Three proposed lower bounds for Li₂⁵⁺ at R = 0.83

In atomic units and in the continuum, h = −∇²/2 − 3/r₁ − 3/r₂, with the centres fixed 0.83 apart. E is its lowest level.
Test these claims.
(a) By Teller's theorem the total energy, with the repulsion 9/0.83, is at least that of the separated parts, so E ≥ −9/2 − 9/0.83.
(b) Give the centres 3/5 and 2/5 of the kinetic energy: E ≥ −(9/2)/(3/5) − (9/2)/(2/5).
(c) The 1s orbital of the first centre is that atom's exact ground state, so perturbing it to first order gives E ≥ −9/2 − 3·(1 − 3.49·e^(−4.98))/0.83.

Final and intermediate bounds are rounded outwards (lower ones down, upper ones up) unless marked otherwise, with their coefficients and those of P rounded in the safe direction. Gaps come from the printed bounds.

1. A bound that holds. Put ξ = (r₁ + r₂)/0.83, η = (r₂ − r₁)/0.83, x = η² and ψ = (ξ + c)^σ·e^(−pξ)P(x), with σ = 4.98/(2p) − 1. Then hψ/ψ + 2p²/0.83² = (GP/P − f)/(2r₁r₂), where y = 1/(ξ + c),
f = σ[2pc + σ + 1 − 2(p(c² − 1) + cσ)y + (σ − 1)(c² − 1)y²] and GP = (1 − x)(p²P − 2P′ − 4xP″) + 4xP′.
By Barta's inequality, P > 0 and GP ≥ P·max f prove that h is at least −2p²/R², with R the distance between the centres. P comes from the power series, and a polynomial is nonnegative on [0, 1] if its coefficients' running sums are.
At p = 1.77, σ = 4.98/3.54 − 1 ≈ 0.40678, and c = 0.9 gives f ≤ 1.869 − 0.024y + 0.046y² ≤ 1.870 for 0 < y ≤ 1/1.9.
P = 1 + 0.6x + 0.1x² has GP − 1.870P = 0.0629 + 0.02484x + 0.24655x² − 0.31329x³, with running sums 0.0629, 0.08774, 0.33429, 0.021.
So E ≥ −2·1.77²/0.83² ≥ −9.096.

2. A trial state. Take e^(−1.6ξ)Y with Y = 1 + 0.7η². The volume element is (ξ² − η²)dξ dη. So for charges Z₁ and Z₂ and a decay rate w in ξ, ⟨h⟩ = 2⟨w²(ξ² − 1) + (1 − η²)Y′²/Y² − R(Z₁ + Z₂)ξ − R(Z₁ − Z₂)η⟩/(R²⟨ξ² − η²⟩), with separate averages over ξ and η. The weight e^(−3.2ξ) on ξ > 1 gives ⟨ξ⟩ = 21/16 and ⟨ξ²⟩ = 233/128. Also
Y² = 1 + 1.4η² + 0.49η⁴ and (1 − η²)Y′² = 1.96η² − 1.96η⁴.
The weight Y² has mean 2347/1500 on |η| < 1, and gives ⟨η²⟩ = 1025/2347 and ⟨(1 − η²)Y′²/Y²⟩ = 392/2347. So
⟨h⟩ ≈ 2(1.6²·0.8203 + 0.16702 − 4.98·1.3125)/(0.83²(1.8203 − 0.43673)), and ⟨h⟩ ≤ −8.958.

3. The claims.
(a) comes to −15.343 (rounded up). That's true, as E ≥ −9.096, but the argument fails. Teller's theorem is about the Thomas–Fermi functional, not the Schrödinger equation.
(b) comes to −18.75, and is sound. The best share for the first is 1/2, which gives −18.
(c) comes to −8.028 (rounded down), and is false: the trial state lies at least 0.93 below it. E is concave in the second charge, so its tangent is an upper bound.

Result: −9.096 ≤ E ≤ −8.958. Relative to the trial state's total binding, 8.958, the gaps are 1.5% (local energy) and 109% (claim (b)).